Spectral gap of a quantum graph with nine vertices and 16 wires

The wires are AB, AC, CD, CE, CF, EH, EI, FG, FH, FI, GH, GI of length 1; AD, BD, BG, DE of length 2. The Hamiltonian is −d²/dx², with ψ continuous and outgoing slopes that add up to zero at each vertex, so λ₁ = 0. Bound the gap λ₂. Then enclose the next levels.

Bounds are rounded outwards (lower ones down, upper ones up). Percentages and ratios come from the printed bounds.

No single cut disconnects the graph, so rearrangement compares it with a ring of the same length 20: λ₂ ≥ π²/100 ≥ 0.0986.

From above, take ψ linear on each wire, with A = 11, B = 10, C = 2, D = 10, E = −5, F = −9, G = −10, H = −10, I = −10.

wire | ℓ | ∫ψ′² | ∫ψ | ∫ψ²
AB | 1 | 1 | 21/2 | 331/3
AC | 1 | 81 | 13/2 | 49
AD | 2 | 1/2 | 21 | 662/3
BD | 2 | 0 | 20 | 200
BG | 2 | 200 | 0 | 200/3
CD | 1 | 64 | 6 | 124/3
CE | 1 | 49 | −3/2 | 19/3
CF | 1 | 121 | −7/2 | 67/3
DE | 2 | 225/2 | 5 | 50
EH | 1 | 25 | −15/2 | 175/3
EI | 1 | 25 | −15/2 | 175/3
FG | 1 | 1 | −19/2 | 271/3
FH | 1 | 1 | −19/2 | 271/3
FI | 1 | 1 | −19/2 | 271/3
GH | 1 | 0 | −10 | 100
GI | 1 | 0 | −10 | 100
all | 20 | 682 | 1/2 | 4063/3

With its mean removed, λ₂ ≤ 682/(4063/3 − (1/2)²/20) = 163680/325037 ≤ 0.5036.

On all such functions, ∫ψ′² − 0.48∫ψ² has the diagonal (1.86, 1.2, 3.36, 1.38, 2.7, 3.36, 2.7, 2.52, 2.52) and the off-diagonals −1.08 for ℓ = 1 and −0.66 for ℓ = 2. Of its pivots 1.86, 0.573, 2.05, −4.07, 3.15, 3.25, 2.46, 1.33, 0.270, one is negative, so these functions' gap exceeds 0.48. The rest of a general ψ vanishes at the vertices, adds its energy without a cross term, and costs at least π²/4. By Cauchy–Schwarz, 1/λ₂ ≤ 1/0.48 + 4/π², so λ₂ ≥ 0.4018. Dividing the wires into equal elements, the same two arguments give:

length | nodes | lower | upper | width/upper | time
1 | 13 | 0.458 | 0.482 | 5.0% | 1 ms
1/2 | 33 | 0.4621 | 0.4676 | 1.2% | 2 ms
1/4 | 73 | 0.4628 | 0.4643 | 0.32% | 3 ms
1/8 | 153 | 0.46303 | 0.46338 | 0.076% | 20 ms

On a wire of length ℓ, a solution of energy k² is fixed by its end values, which allows an exact count. The number of levels below k² is Σ⌊kℓ/π⌋ plus the number of negative Gaussian pivots of the vertex matrix with diagonal Σ cot kℓ and off-diagonals −1/sin kℓ.

Here every kℓ is below π, so only the pivots count.

k | pivots, A to I | count
0.68051 | 2.68, 0.720, 2.77, −8.95, 4.38, 4.72, 3.50, 1.85, 8.8×10⁻⁵ | 1
0.68052 | 2.68, 0.720, 2.77, −8.95, 4.38, 4.72, 3.50, 1.85, −0.00020 | 2

The count alone gives 0.463093 ≤ λ₂ ≤ 0.463108, and its lower bound is 4.7 times the first one.

The same count encloses the next levels, here beside Friedlander's lower bound (nπ/40)² and the levels ((n − 1)π/20)² of an interval, which are no bound in general.

n | Friedlander | interval | lower | upper
3 | 0.0555 | 0.0987 | 0.8644 | 0.8645
4 | 0.0986 | 0.222 | 1.453 | 1.455
5 | 0.154 | 0.395 | 1.983 | 1.984
6 | 0.222 | 0.617 | 2.146 | 2.147
7 | 0.302 | 0.888 | 2.467 | 2.468
8 | 0.394 | 1.21 | 2.571 | 2.573
9 | 0.499 | 1.58 | 3.429 | 3.430
10 | 0.616 | 2.00 | 3.976 | 3.977
11 | 0.746 | 2.47 | 5.015 | 5.016
12 | 0.888 | 2.99 | 6.034 | 6.035